Slowest relaxation of a stirred mixture of 4 species

N particles react by
2A ⇌ 2B, k = 9 forward, 1 back
A + C ⇌ C + D, k = 2 forward, 1 back
A + D ⇌ B + D, k = 3 forward, 1 back
B + C ⇌ B + D, k = 2 forward, 3 back
B + C ⇌ C + D, k = 2 forward, 3 back
C + D ⇌ 2D, k = 2 forward, 3 back
at rates k·nn′/N, or k·n(n − 1)/N for like reactants. Bound the master equation's least nonzero decay rate Δ, over all compositions, as N → ∞.

All bounds are rounded outwards (lower ones down, upper ones up). The percentage width comes from the printed bounds.

Write dp/dt = −Hp/N. Detailed balance holds at A:B:C:D = 1:3:3:2, so H is similar to a sum of positive terms hᵢⱼ, one for each pair of particles. Two particles: H = [[18,−2], [−18,2]] on AA,BB; H = [[2,0,0,0,−1,0], [0,3,0,−1,0,0], [0,0,4,−3,−3,0], [0,−3,−2,4,0,0], [−2,0,−2,0,6,−6], [0,0,0,0,−2,6]] on AC,AD,BC,BD,CD,DD; and H = 0 on any other pair. So a pair term has norm 20.

Upper bounds. The fractions obey a′ = −18a² − 2ac − 3ad + 2b² + bd + cd, b′ = 18a² + 3ad − 2b² − 2bc − bd + 3cd, c′ = −2bc + 3bd − 2cd + 3d², d′ = 2ac + 4bc − 3bd − 2cd − 3d². Near an equilibrium, linear observables are eigenfunctions up to an error of order 1/√N, so each nonzero eigenvalue x of the linearized dynamics is at least Δ. Among the species present, its matrix is minus the Jacobian. For absent species it is instead minus the rate matrix of one such particle in that background, which counts as lost when a reaction leaves two of them. For example, by composition A:B:C:D,
0:0:1:0 has [[2,0,0,−1], [0,4,0,−3], [0,0,0,0], [−2,−2,0,6]], x(x³ − 12x² + 36x − 28) = 0, so Δ ≤ 1.232.
1:3:0:0 has [[36,−12,0,0], [−36,12,0,0], [0,0,14,−9], [0,0,−6,9]]/4, x(x − 12)(4x² − 23x + 18) = 0, so Δ ≤ (23 − √241)/8 ≤ 0.9345.
1:3:3:2 has [[48,−14,0,−3], [−42,20,0,−9], [0,0,10,−15], [−6,−6,−10,27]]/9, x(9x − 62)(9x² − 43x + 30) = 0, so Δ ≤ (43 − √769)/18 ≤ 0.8483.

Lower bounds. H² sums products of pair terms that coincide (≥ 0), share one particle (T) or are disjoint (R ≥ 0). If T + tR ≥ κH for n particles and some fixed t, averaging over the n-subsets of N particles gives T + tR(n − 3)/(N − 3) ≥ κH(N − 2)/(n − 2). For large N the left side is at most H², so Δ ≥ κ/(n − 2). For n = 3, κ is the least generalized eigenvalue away from the zero mode. On the classes of connected states on which H acts:
AAA,ABB: H = [[54,−2], [−54,2]], T = [[1944,−72], [−1944,72]], κ = 36
AAB,BBB: H = [[18,−6], [−18,6]], T = [[72,−24], [−72,24]], κ = 4
the 15 states connected to AAC: κ = −2.639
That proves nothing.
For n = 4, t = 1, κ is the least generalized eigenvalue away from the zero mode. On the classes of connected states on which H acts:
AAAA,AABB,BBBB: H = [[108,−2,0], [−108,20,−12], [0,−18,12]], T + R = [[9720,−216,24], [−11664,432,−144], [1944,−216,120]], κ² − 100κ + 864 = 0, κ = 50 − 2√409
AAAB,ABBB: H = [[54,−6], [−54,6]], T + R = [[2160,−240], [−2160,240]], κ = 40
the 29 states connected to AAAC: κ = −2.828
That proves nothing.

Lower bounds on Δ as n grows. Knabe's version uses only the n-particle gap ε and the pair term's norm, and the other columns are κ/(n − 2):
n | largest matrix | gap ε of H ≥ | Knabe (ε − 20)/(n − 2) | t = 0 | t = 1 | t = 100 | seconds
3 | 15 | 1.883 | none | fails (≈ −2.6) | fails (≈ −2.6) | fails (≈ −2.6) | 0.02
4 | 29 | 2.287 | none | fails (≈ −1.6) | fails (≈ −1.4) | fails (≈ −0.77) | 0.03
5 | 49 | 2.721 | none | fails (≈ −1.1) | fails (≈ −0.87) | fails (≈ −0.056) | 0.04
7 | 111 | 3.728 | none | fails (≈ −0.68) | fails (≈ −0.34) | 0.551 | 0.07
10 | 274 | 5.621 | none | fails (≈ −0.38) | 0.0204 | 0.786 | 0.4

So 0.786 ≤ Δ ≤ 0.8483, a width of 7.3% of the upper bound. A worst state (uncertified) at n = 10, t = 100 has mean composition 14:41:29:16%, against 11:33:33:22% (100% in all before rounding) for the best equilibrium above.